Rydberg blockade on a 19-site patch of the honeycomb lattice, at detuning Δ = 1

19 atoms sit on a triangular grid of spacing 1 (dots are empty):
 1   .   2   3   .
   4   5   .   6   7
 8   .   9  10   .
  11  12   .  13  14
15   .  16  17   .
  18  19   .   .   .
A radius of 1.3 blockades 22 pairs: 1–4, 2–3, 2–5, 3–6, 4–5, 4–8, 5–9, 6–7, 6–10, 8–11, 9–10, 9–12, 10–13, 11–12, 11–15, 12–16, 13–14, 13–17, 15–18, 16–17, 16–19, 18–19. No such pair may be doubly excited. In units of half the Rabi frequency, H = −Σ σˣᵢ − Δk on the allowed configurations, where k counts excited atoms and Δ = 1. Bound the lowest energy E₀.

Bounds, including those on Hψ/ψ, ⟨k⟩ and the cliques' levels, are rounded outwards (lower ones down, upper ones up). Widths come from the printed bounds.

Keeping the blockade only inside the cliques {1,4}, {2,3}, {5}, {6,7}, {8,11}, {9,10}, {12}, {13,14}, {15,18}, {16,17}, {19} enlarges the space, which can only lower the energy. Each clique is then a superatom whose drive grows as √size, with lowest level −(1 + √(1 + 4×2))/2 = −2 and −(1 + √(1 + 4×1))/2 > −1.619, so E₀ ≥ −8×2 − 3×1.619 = −20.857.

Off-diagonal elements are ≤ 0, so E₀ ≥ min Hψ/ψ for any ψ > 0 (Barta). The N(k) configurations with k excitations leave at most F(k) atoms free to be excited. Take ψ = 1.1ᵏ. Then Hψ/ψ (last column) is lowest for an excited set that leaves the most free:
k | N | such a set | its free atoms | F | −k/1.1 − k − 1.1F ≥
0 | 1 | {} | {1…19} | 19 | −20.9
1 | 19 | {1} | {2,3,5…19} | 17 | −20.61
2 | 149 | {1,7} | {2,3,5,8…19} | 15 | −20.32
3 | 629 | {1,3,7} | {5,8…19} | 13 | −20.03
4 | 1565 | {1,3,5,7} | {8,10…19} | 11 | −19.74
5 | 2369 | {1,3,5,7,8} | {10,12…19} | 9 | −19.45
6 | 2188 | {1,3,5,7,10,14} | {8,11,12,15…19} | 8 | −20.26
7 | 1220 | {1,3,5,7,8,10,14} | {12,15…19} | 6 | −19.97
8 | 409 | {1,3,5,7,8,10,12,14} | {15,17,18,19} | 4 | −19.68
9 | 87 | {1,3,5,7,8,10,12,14,17} | {15,18,19} | 3 | −20.49
10 | 13 | {1,3,5,7,8,10,12,14,15,17} | {19} | 1 | −20.2
11 | 1 | {1,3,5,7,8,10,12,14,15,17,19} | {} | 0 | −21
So this ψ gives E₀ ≥ −21.00. From above, ψ = 1.9ᵏ weights the rows by N×3.61ᵏ, mostly k = 5 (3.3%), k = 6 (11.1%), k = 7 (22.4%), k = 8 (27.2%), k = 9 (20.9%), k = 10 (11.2%) and k = 11 (3.1%). The unrounded weights give ⟨k⟩ ≥ 7.951, so E₀ ≤ −(1 + 2/1.9)⟨k⟩ ≤ −16.32.

Now let ψ be any function of k. Barta gives E₀ ≥ −19.99 if every ratio r(k) = ψ(k+1)/ψ(k) has F(k)r(k) ≤ 19.99 − k − k/r(k−1). Rounding each down:
  r(0) = 19.99/19 → 1.052
  r(1) = (19.99 − 1 − 1/1.052)/17 → 1.061
  r(2) = (19.99 − 2 − 2/1.061)/15 → 1.073
  r(3) = (19.99 − 3 − 3/1.073)/13 → 1.091
  r(4) = (19.99 − 4 − 4/1.091)/11 → 1.12
  r(5) = (19.99 − 5 − 5/1.12)/9 → 1.169
  r(6) = (19.99 − 6 − 6/1.169)/8 → 1.107
  r(7) = (19.99 − 7 − 7/1.107)/6 → 1.111
  r(8) = (19.99 − 8 − 8/1.111)/4 → 1.197
  r(9) = (19.99 − 9 − 9/1.197)/3 → 1.157
  r(10) = (19.99 − 10 − 10/1.157)/1 → 1.346
and finally 19.99 − 11 − 11/1.346 ≈ 0.82 ≥ 0. This is a tridiagonal eigenproblem with squared off-diagonals (k+1)F(k) = 19, 34, 45, 52, 55, 54, 56, 48, 36, 30, 11. Rayleigh's upper bound replaces F(k) by its mean (k+1)N(k+1)/N(k), giving 19, 2²×149/19 ≈ 31.4, 3²×629/149 ≈ 38.0, 4²×1565/629 ≈ 39.8, 5²×2369/1565 ≈ 37.8, 6²×2188/2369 ≈ 33.2, 7²×1220/2188 ≈ 27.3, 8²×409/1220 ≈ 21.5, 9²×87/409 ≈ 17.2, 10²×13/87 ≈ 14.9, 11²×1/13 ≈ 9.31.

Barta's and Rayleigh's bounds, each optimized separately, with parameters counted after symmetry and widths relative to the 6.9193 that driving provably gains below −11:
  ψ(k), from the two tridiagonal eigenvalues (11 parameters): [−19.9815, −16.4753], 51%
  a factor per excited atom (19 parameters): [−19.5959, −17.9122], 24%
  × a function of k (29 parameters, 0.1 s): [−18.9578, −17.9133], 15%
  × a factor per free atom (45 parameters, 2 s): [−18.0208, −17.9190], 1.5%
  × pair factors at distance 2 in the blockade graph (72 parameters, 6 s): [−17.9660, −17.9191], 0.68%
  eigenvector (all 8650 configurations): [−17.9194, −17.9193]

Elsewhere ψ(k) gives [−4.28, −4.05] at Δ = −4, [−13.72, −11.28] at Δ = 0, [−28.02, −25.53] at Δ = 2 and [−220.56, −220.46] at Δ = 20. For large Δ the ends approach −11Δ − 11/Δ and −11Δ − 9.31/Δ.